Ground-state phase diagram of the Ising model on the chain

The infinite chain has a site at every integer x, and R is the distance between two sites. Each site has a spin σ = ±1, and H = Σ J σᵢσⱼ − Σ h σᵢ, counting each pair once, with couplings labelled by symmetry class.

class | R² | example | pairs per site
1 | 1 | 0 to 1 | 1
2 | 4 | 0 to 2 | 1
4 | 16 | −3 to 1 | 1

Bound the ground-state energy per site, E₀, for all real J₁, J₂, J₄ and h.

With spatial averages M = ⟨σ⟩ and C = ⟨σᵢσⱼ⟩, the energy per site is E = −hM + J₁C₁ + J₂C₂ + J₄C₄. An inequality that holds in every state of a small cluster can be averaged over all the cluster's symmetry images. That makes it a linear constraint on these moments in any configuration, periodic or not. Below, a, b, c, … are the values on a cluster's sites, in order, and brackets give the classes of their pairs. A star marks the image under reversal of all spins.

On the pair a at −3, b at 1 [in class 4], L₁ = ⟨(1−a)(1−b)⟩ = 1 − 2M + C₄ ≥ 0.
On the pair 0, 2 [in class 2], L₂ = ⟨(1−a)(1−b)⟩ = 1 − 2M + C₂ ≥ 0.
On the pair 0, 1 [in class 1], L₃ = ⟨(1−a)(1−b)⟩ = 1 − 2M + C₁ ≥ 0.
On the straight row a at 0, b at 1, c at 2 [ab, bc in class 1; ac in 2], ⟨(a−b+c)²⟩ = 3 − 4C₁ + 2C₂ ≥ 1, as the sum is odd, so L₄ = 1 − 2C₁ + C₂ ≥ 0.
On the straight row −2, 0, 2 [ab, bc in 2; ac in 4], (a−b+c)² ≥ 1 gives L₅ = 1 − 2C₂ + C₄ ≥ 0.
On the sites of L₅, (a+b+c)² ≥ 1 gives L₆ = 1 + 2C₂ + C₄ ≥ 0.
On the sites of L₄, (a+b+c)² ≥ 1 gives L₇ = 1 + 2C₁ + C₂ ≥ 0.
On the straight row a at −1, b at 0, c at 1, d at 2, e at 3, add these lines, whose means follow the arrows:
  −(a + e) − 2(b + c + d) → −8M
  2(ab + bc + cd + de) → 8C₁
  2bd + ac + ce → 4C₂
  −2ae → −2C₄
Over 2⁵ states the least sum is −6, so L₈ = 3 − 4M + 4C₁ + 2C₂ − C₄ ≥ 0.

These and their starred images, with the obvious 1 − C₄ ≥ 0, enclose a polytope with 14 vertices, listed here up to reversal. As E is linear, its least value at a vertex bounds E₀ from below.

vertex | k with Lₖ = 0 | M | C₁ | C₂ | C₄ | E
I | 1, 2, 3, 4, 5 | 1 | 1 | 1 | 1 | J₁ + J₂ + J₄ − h
II | 3, 3*, 5, 7, 8, 8* | 0 | −1 | 1 | 1 | J₂ + J₄ − J₁
III | 1, 2, 3, 6, 7, 8 | 1/3 | −1/3 | −1/3 | −1/3 | (−J₁ − J₂ − J₄ − h)/3
IV | 2, 3, 8 | 1/2 | 0 | 0 | 1 | (2J₄ − h)/2
V | 2, 2*, 4, 6, 7, 8, 8* | 0 | 0 | −1 | 1 | J₄ − J₂
VI | 1, 3, 5, 7 | 1/5 | −3/5 | 1/5 | −3/5 | (J₂ − 3J₁ − 3J₄ − h)/5
VII | 1, 2, 4, 6 | 1/3 | 1/3 | −1/3 | −1/3 | (J₁ − J₂ − J₄ − h)/3
VIII | 1, 1*, 4, 5, 6 | 0 | 1/2 | 0 | −1 | (J₁ − 2J₄)/2
IX | 1, 1*, 5, 6, 7 | 0 | −1/2 | 0 | −1 | (−J₁ − 2J₄)/2

Periodic structures realize these:
I: σ = +1 everywhere.
II: σ = −1 only where x ≡ 0 mod 2 (2-site cell).
III: σ = −1 only where x ≡ 0 mod 3 (3-site cell).
IV: σ = −1 only where x ≡ 0 mod 4 (4-site cell).
V: σ = −1 only where x ≡ 0, 1 mod 4 (4-site cell).
VI: σ = −1 only where x ≡ 0, 2 mod 5 (5-site cell).
VII: σ = −1 only where x ≡ 0, 1 mod 6 (6-site cell).
VIII: σ = −1 only where x ≡ 0, 1, 2, 3 mod 8 (8-site cell).
IX: σ = −1 only where x ≡ 0, 1, 3, 6 mod 8 (8-site cell).

As all 14 are realized, the bound is always exact. A realized vertex is a ground state wherever no adjacent vertex (in brackets) is lower, for example:
VII: J₁ + 2J₂ + 2J₄ ≥ h (I), J₁ ≤ 0 (III), 4J₄ + h ≥ J₁ + 2J₂ (V), J₁ + 2J₂ + 2h ≥ 4J₄ (VIII).
VIII: J₁ + 2J₂ + 4J₄ ≥ 2h (I), J₁ + 2J₂ + 4J₄ + 2h ≥ 0 (I*), 4J₄ ≥ J₁ + 2J₂ + 2h (VII), 4J₄ + 2h ≥ J₁ + 2J₂ (VII*), J₁ ≤ 0 (IX).
IX: J₁ + 4J₄ ≥ 2J₂ + 2h (III), J₁ + 4J₄ + 2h ≥ 2J₂ (III*), 2J₂ + 4J₄ ≥ J₁ + 2h (VI), 2J₂ + 4J₄ + 2h ≥ J₁ (VI*), J₁ ≥ 0 (VIII).

The last table starts from the box in which each moment has its own range, and admits the Lₖ by cluster size. It counts the region's vertices and those that a structure realizes. The searches whose results were kept took 0.01 s, with candidate clusters and inequalities already listed.

inequalities | vertices | realized | relative volume
none | 16 | 2 | 10.2
up to 2 sites | 9 | 3 | 2.56
up to 3 sites | 14 | 12 | 1.02
up to 5 sites | 14 | 14 | 1.00